An electron outside a charged metal sphere

The sphere has radius a = 60 and charge 2, and the electron has ℓ = 4. At height z, with the centrifugal term included, v = 0.25/z − 0.25/(z + 120) − 40/(z + 60)² + 2/(z + 60). In atomic units H = −½ d²/dz² + V on the continuum z > 0, with a hard wall at 0 and V = −v. Enclose E, the lowest level.

Bounds are rounded outwards (lower ones down, upper ones up). Gaps and percentages come from the printed numbers.

Near 0, v ≈ 0.25/z + 29/1440, and far out v ≈ 2/(z + 60) − 10/(z + 60)² + 108000/(z + 60)⁴.

The positive function ψ = z (z + 97)^(6.402) exp(−0.316z) has
  Hψ/ψ = V − 0.049928 + 0.25/z + 2.089032/(z + 97) − 17.291802/(z + 97)².
Interval arithmetic shows that this exceeds −0.0506 everywhere, so by Barta's theorem E does too.
Some values, each from the unrounded v:
z | z·v | V | Hψ/ψ
0.2 | 0.254 | −1.27 | −0.0504
0.6 | 0.262 | −0.437 | −0.0504
1 | 0.270 | −0.270 | −0.0504
3 | 0.309 | −0.103 | −0.0504
4 | 0.328 | −0.0820 | −0.0504
6 | 0.365 | −0.0608 | −0.0504
9 | 0.418 | −0.0464 | −0.0504
10 | 0.435 | −0.0435 | −0.0504
30 | 0.719 | −0.0240 | −0.0502

Temple's E ≥ ⟨H⟩ − variance/(ρ − ⟨H⟩) needs a floor ρ under all but one level. Counting nodes in a staircase below V gives ρ = −0.0249. The trial φ = z (1 + 0.03z)exp(−0.28z) has Hφ = z (−0.0299 − 0.001176z)exp(−0.28z) + (V + 0.25/z)φ, so ⟨H⟩ ≈ 0.03234 − 0.08274 = −0.05040, the first term being kinetic, with variance 1.16e-8. Subtracting 1.16e-8/0.0255 gives E ≥ −0.05041.

Lehmann's and Ritz's bounds from z (1 + (α − 0.25)z)exp(−αz), with a geometric sequence of α chosen afresh in each row. The moments (uncertified) are Ritz's, and the variance is that of the mixture with the highest Temple bound. Gaps are relative to the binding at the best upper bound.
functions | first α | ratio | ⟨z⟩ | ⟨v⟩ | variance | lower | upper | gap/binding | seconds, given the α
1 | 0.28 | – | 5.87 | 0.0827 | 1.2e-8 | −0.05040270 | −0.05040224 | 9.1e-6 | 0.01
2 | 0.28 | 1.3 | 5.89 | 0.0826 | 4.2e-10 | −0.050402428 | −0.050402416 | 2.4e-7 | 0.01

So −0.050402428 ≤ E ≤ −0.050402416. Half of the variance comes from z < 2.6 with one function, and from z < 18 with 2. Relative to the binding energy, the earlier lower bound falls short of the best upper one by 0.39% (Barta). The state is bound by about 1370 meV, 0.31 nm above the wall on average.

Some low levels:
level | lower | upper
1 | −0.050403 | −0.050402
2 | −0.024515 | −0.024514
3 | −0.017558 | −0.017557
4 | −0.013863 | −0.013862